Enclosing the natural occupation numbers of 3-aminopyrrole

3-Aminopyrrole, C₄H₆N₂, is the planar ring NH–CH–C(NH₂)–CH–CH, numbered 1 to 5 in that order, with N6 on C3. The ring atoms lie on a circle in the yz plane, with z pointing from its centre to N1 and numbers increasing from +z towards +y, and outside bonds are radial (120° angles within substituents). It has N1–C2 = 1.38, C2–C3 = 1.40, C3–C4 = 1.43, C4–C5 = 1.39, C5–N1 = 1.36, C3–N6 = 1.38, N–H = 1.01 and C–H = 1.09 Å. Ĥ is the Coulomb Hamiltonian of 8 π electrons (36 more are frozen) in 6 orbitals: π₁² π₂² π₃² π₄² of Hartree–Fock (RHF) in cc-pVDZ, and the 2 virtual π combinations closest to the STO-3G space. Its rounded integrals define a finite-basis problem, not the continuum one. Energies are in mEh, with totals counted from E(RHF) = −263.849 Eh. The Fock levels are π₁ −560 (40% on N1), π₂ −457 (61% on N6), π₃ −307 (50% on C4), π₄ −254 (40% on C2), π₅ 303 (38% on C5) and π₆ 395 (44% on C3). Percentages are uncertified weights of orbitals on atoms and, below, of vectors in excitations i → a of the RHF determinant (only the largest are listed).

ψ is the lowest of 105 ¹A′ states (in Cs), and n₁ ≥ … ≥ n₆ are the eigenvalues of its spin-summed one-electron density matrix. Given sharp floors L under its energy and β under the next level, bound them from the energies E and occupations of trial states φ: the normalized Møller–Plesset wavefunctions through a given order. Bounds are rounded outwards. Widths are taken from the printed bounds; other table entries, intermediate steps and diagnostics use unrounded values.

As an exception, sums of occupations come from their rounded bounds. The margin (±) from Weyl's inequality is rounded up.

The second ¹A′ level (28% π₄ → π₅), rounded down, is β = 258. A verified Cholesky factorization of Ĥ − β plus a rank-one term proves that only ψ lies below it (this step needs the whole matrix, and is not timed below). A converged Temple bound gives L ≈ −45.2814. By Eckart, the angle between φ and ψ has sin²θ ≤ (E − L)/(β − L). Half of any orbital's occupation is a probability, sin²α, and no measurement separates two states by more than their angle, so α moves by at most θ. By min–max this holds for each n_k.

Order 2 lies 1.6476 above L, so θ ≤ arcsin √(1.6476/303.281) ≈ 0.07378. Its n₅ = 0.0465 has α = 0.1530, so ψ's lies between 2 sin²(0.1530 − θ) and 2 sin²(0.1530 + θ), in [0.012, 0.102]. Its n₄ = 1.9603 has α = 1.4294, so ψ's lies between 2 sin²(1.4294 − θ) and 2 sin²(1.4294 + θ), in [1.908, 1.991]. Weyl's inequality with the trace distance gives only n₅ = 0.0465 ± 0.148, which does not even prove it positive. The last column divides by the uncertified true n₅ = 0.0670.
φ | dimension | ms to find φ | E − L | θ ≤ | true θ (uncertified) | n₄ of φ | of ψ | n₅ of φ | of ψ | width/n₅
RHF | 1 | <0.1 | 45.3 | 0.397 | 0.24 | 2 | [1.701, 2] | 0 | [0, 0.299] | 4.5
order 1 | 45 | 0.3 | 7.66 | 0.160 | 0.10 | 1.9793 | [1.866, 2] | 0.0253 | [0, 0.145] | 2.2
order 2 | 105 | 0.4 | 1.65 | 0.0738 | 0.049 | 1.9603 | [1.908, 1.991] | 0.0465 | [0.012, 0.102] | 1.3
order 3 | 105 | 0.5 | 0.378 | 0.0354 | 0.024 | 1.9498 | [1.925, 1.970] | 0.0575 | [0.036, 0.084] | 0.72
order 4 | 105 | 0.5 | 0.0886 | 0.0171 | 0.012 | 1.9445 | [1.932, 1.956] | 0.0627 | [0.051, 0.076] | 0.37
order 6 | 105 | 0.7 | 0.00463 | 0.00391 | 0.0026 | 1.9409 | [1.9382, 1.9436] | 0.0662 | [0.0634, 0.0690] | 0.084
order 8 | 105 | 0.9 | 0.000198 | 0.000809 | 0.00054 | 1.9402 | [1.9396, 1.9408] | 0.0668 | [0.0662, 0.0675] | 0.019

With order 8's θ ≤ 0.000809:
occupation | φ's natural orbital | in φ | α | in ψ
n₁ | 75% π₂ | 1.99889 | 1.54723 | [1.99881, 1.99897]
n₂ | 75% π₁ | 1.99000 | 1.50001 | [1.98976, 1.99023]
n₃ | 65% π₃ | 1.96027 | 1.42939 | [1.95982, 1.96073]
n₄ | 75% π₄ | 1.94020 | 1.39700 | [1.9396, 1.9408]
n₅ | 99% π₅ | 0.06683 | 0.18383 | [0.0662, 0.0675]
n₆ | 99% π₆ | 0.04382 | 0.14856 | [0.04334, 0.04430]

The weak occupations, from n₅ on, add up to [0.1095, 0.1118], while 8 less the others gives [0.1092, 0.1121]. Between 0.02 and 1.98, a common rule for choosing active orbitals, lie n₃ to n₆, and provably no others. Lowering L by 0.1 would widen n₅ to [0.054, 0.081], by 1 to [0.031, 0.115] and by 10 to [0, 0.253].